Is the CCSD density matrix that of any state? HOSi⁺ with Si–O–H at 105°, (8e, 8o)

The model geometry is linear, with these bond lengths in Å: Si–O 1.56; O–H 0.97. From there the angle Si–O–H is set to 105°. H is the Coulomb Hamiltonian of 8 electrons in the 8 natural orbitals of a ¹A′ CASSCF/cc-pVDZ solution, with 7 inner orbitals (6 a′, 1 a″) kept full. This finite model is defined by its integrals in double precision, and its lower bounds say nothing about the continuum.

Orbitals (Cs labels; main atomic weights; outer means beyond the valence shells):
1 (a′): mainly s; O 2s 80%, Si 3p 11%
2 (a′): σ(Si–O); O 2p 79%, Si 3p 12%
3 (a′): σ(O–H); O 2p 78%, H 1s 14%
4 (a″): O 2pπ
5 (a″), 6 (a′): partly outer O p
7 (a′): σ*(Si–O, O–H); Si 3p 26%, H 1s 20%, O 2p 15%, non-valence 32%
8 (a′): partly outer O s

The determinant Φ with occupations |22220000⟩ lies at −364.1009 hartree. E is H's lowest singlet eigenvalue, in millihartree (mEh) from there, and −E will be called the correlation energy. Which positivity conditions do the CCSD moments break, and does that take the CCSD energy below E?

Energy bounds are rounded outwards (lower ones down, upper ones up), and the Hartree–Fock, MP2, CCSD and CCSD(T) energies towards E. The bounds' gaps, and the percentages that follow, come from the printed numbers.

⟨H⟩ is linear in the one- and two-electron density matrices (the moments), so its minimum under conditions that every state obeys is a lower bound, here certified in interval arithmetic. The minimizing moments are called the optimum. With annihilators a, occupations n = a†a and their total N, ⟨B†B⟩ ≥ 0 for any linear combination B of monomials aa (D), a†a† (Q) or a†a (G). For aaa (T1) or a†aa (T2), the three-electron terms cancel in ⟨B†B + BB†⟩ ≥ 0. The moments are spin-invariant, and obey the sum rules ⟨X(N − 8)⟩ = ⟨XS_z⟩ = 0 for X = 1 or a†a.

Full CI (924 ¹A′ functions) gives a state Ψ with the leading weights |22220000⟩ 0.957, |21211010⟩ 0.0062, |22111100⟩ 0.0058, |22202000⟩ 0.0053, |21120110⟩ 0.0052, |22020200⟩ 0.0041. Ψ proves E ≤ −133.716 and is numerically exact, so a lower bound's gap to that is its own slack. MP2, CCSD (iterated from the CISD amplitudes) and CCSD(T) are floating-point values for the same H, on the restricted Hartree–Fock solution that Φ relaxes to. Its HOMO–LUMO gap is 1.26 hartree. In mEh from Φ, it lies at −0.234, MP2 at −135.376, CCSD at −132.707 and CCSD(T) at −132.943.

The CCSD moments are symmetrized matrix elements between its left (Λ) and right states. They obey the sum rules and give its energy, but since the two states differ, squares need not be positive. Like the optima, they are uncertified. In this selection, n with no arrow counts both spins, and S is an orbital's spin.
rounded mean of | Ψ | CCSD | DQG+T1+T2 | DQG
n₁ | 1.987 | 1.988 | 1.987 | 1.984
n₂ | 1.977 | 1.977 | 1.977 | 1.975
n₃ | 1.975 | 1.976 | 1.975 | 1.973
n₄ | 1.971 | 1.972 | 1.971 | 1.968
n₅ | 0.029 | 0.028 | 0.029 | 0.031
n₆ | 0.025 | 0.024 | 0.025 | 0.027
n₇ | 0.023 | 0.022 | 0.023 | 0.025
n₈ | 0.013 | 0.013 | 0.013 | 0.016
a†₅↑a†₅↓a₄↓a₄↑ | −0.075 | −0.074 | −0.075 | −0.075
a†₆↑a†₆↓a₃↓a₃↑ | −0.066 | −0.065 | −0.066 | −0.066
a†₇↑a†₇↓a₂↓a₂↑ | −0.058 | −0.057 | −0.058 | −0.054
S₄·S₅ | −0.010 | −0.010 | −0.010 | −0.010
S₂·S₇ | −0.009 | −0.009 | −0.009 | −0.009

An eigenvalue is the least value of a condition's mean square over B with coefficients of norm 1. For the CCSD moments:
condition | eigenvalue | its operator B
D | −0.00008 | 0.94 a₅↓a₅↑ − 0.29 a₆↓a₆↑ − 0.12 a₇↓a₇↑ + …
Q | −0.00008 | 0.92 a†₄↑a†₄↓ − 0.34 a†₃↑a†₃↓ − 0.18 a†₂↑a†₂↓ + …
G | −0.00008 | 0.60 a†₄↑a₅↑ − 0.60 a†₄↓a₅↓ − 0.33 a†₃↑a₆↑ + 0.33 a†₃↓a₆↓ + 0.12 a†₂↑a₇↑ + …
T1 | above −10⁻⁵ | –
T2 | −0.00002 | 0.42 n₅↑a₄↑ − 0.26 a†₇↑a₅↑a₂↑ + 0.26 a†₅↓a₅↑a₄↓ − 0.25 a†₇↓a₅↓a₂↑ + 0.22 n₇↑a₄↑ + …

CCSD violates D, for example on orbitals 2 [σ(Si–O)], 4 [O 2pπ], 5 [partly outer O p] and 7 [σ*(Si–O, O–H)]. Take B₁ = a₄↑a₂↑ and B₂ = a₇↑a₅↑.
rounded mean of | Ψ | CCSD
B₁†B₁ = n₂↑n₄↑ | 0.97535 | 0.97573
B₂†B₂ = n₅↑n₇↑ | 0.00134 | 0.00100
B₁†B₂ = a†₂↑a†₄↑a₇↑a₅↑ | −0.03253 | −0.03185
In the last column the cross term's size exceeds the Cauchy–Schwarz limit √(0.97573×0.00100) = 0.03124. For B = B₁ + 28B₂, ⟨B†B⟩ = 0.97573 + 784×0.00100 − 56×0.03185 = −0.02387, against 0.20423 in Ψ.

CCSD violates Q, for example on orbitals 2 [σ(Si–O)], 4 [O 2pπ], 5 [partly outer O p] and 7 [σ*(Si–O, O–H)]. Take B₁ = a†₅↑a†₇↑ and B₂ = a†₂↑a†₄↑.
rounded mean of | Ψ | CCSD
B₁†B₁ = (1−n₅↑)(1−n₇↑) = 1 − n₅↑ − n₇↑ + n₅↑n₇↑ | 0.97556 | 0.97595
B₂†B₂ = (1−n₂↑)(1−n₄↑) = 1 − n₂↑ − n₄↑ + n₂↑n₄↑ | 0.00135 | 0.00101
B₁†B₂ = a₇↑a₅↑a†₂↑a†₄↑ = a†₂↑a†₄↑a₇↑a₅↑ | −0.03253 | −0.03185
In the last column the cross term's size exceeds the Cauchy–Schwarz limit √(0.97595×0.00101) = 0.03140. For B = B₁ + 28B₂, ⟨B†B⟩ = 0.97595 + 784×0.00101 − 56×0.03185 = −0.01581, against 0.21228 in Ψ.

CCSD violates G, for example on orbitals 2 [σ(Si–O)], 4 [O 2pπ], 5 [partly outer O p] and 7 [σ*(Si–O, O–H)]. Take B₁ = a†₇↑a₄↓, B₂ = a†₅↑a₂↓ and B₃ = a†₄↑a₇↓.
rounded mean of | Ψ | CCSD
B₁†B₁ = n₄↓(1−n₇↑) = n₄↓ − n₄↓n₇↑ | 0.97657 | 0.97696
B₂†B₂ = n₂↓(1−n₅↑) = n₂↓ − n₂↓n₅↑ | 0.97653 | 0.97692
B₃†B₃ = (1−n₄↑)n₇↓ = n₇↓ − n₄↑n₇↓ | 0.00244 | 0.00211
B₁†B₂ = a†₄↓a₇↑a†₅↑a₂↓ = −a†₄↓a†₅↑a₇↑a₂↓ | −0.00068 | −0.00069
B₁†B₃ = a†₄↓a₇↑a†₄↑a₇↓ = −a†₄↑a†₄↓a₇↓a₇↑ | 0.00772 | 0.00773
B₂†B₃ = a†₂↓a₅↑a†₄↑a₇↓ = a†₂↓a†₄↑a₇↓a₅↑ | −0.04589 | −0.04524
For B = B₁ − 4B₂ − 84B₃, the last column gives ⟨B†B⟩ = 0.97696 + 16×0.97692 + 7056×0.00211 + 8×0.00069 − 168×0.00773 − 672×0.04524 = −0.19856, against 1.68809 in Ψ.

The lower bounds L are:
conditions | L | gap over −E | seconds
DQ | −1045.704 | 682% | 0.3
DQG | −143.716 | 7.5% | 0.5
DQG+T1 | −137.565 | 2.9% | 0.9
DQG+T1+T2 | −134.123 | 0.30% | 5.8
Each comes with an identity ⟨H⟩ − L = a sum of squares, which holds for any moments that obey the sum rules. Split by condition, the certificates found give, in mEh:
certificate | moments | D | Q | G | T1 | T2 | rounding | ⟨H⟩ − L
DQ | Ψ | 493.974 | 418.014 | – | – | – | 0.000 | 911.988
DQ | CCSD | 494.510 | 418.487 | – | – | – | 0.000 | 912.997
DQG | Ψ | 0.960 | 0.739 | 8.300 | – | – | 0.001 | 10.000
DQG | CCSD | 0.907 | 0.716 | 9.386 | – | – | 0.000 | 11.009
DQG+T1 | Ψ | 0.088 | 0.155 | 1.745 | 1.861 | – | 0.000 | 3.849
DQG+T1 | CCSD | 0.022 | 0.043 | 3.027 | 1.767 | – | −0.001 | 4.858
DQG+T1+T2 | Ψ | 0.001 | 0.004 | 0.181 | 0.000 | 0.220 | 0.001 | 0.407
DQG+T1+T2 | CCSD | 0.000 | −0.003 | 1.008 | 0.000 | 0.410 | 0.001 | 1.416

CCSD is at least 1.009 mEh above E (about 0.75% of −E), although no state has its moments. CCSD(T) is at least 0.773 mEh above E (about 0.58% of −E). Only DQG+T1+T2 shows that MP2 is below E, and puts it at least 1.253 mEh below (about 0.94% of −E).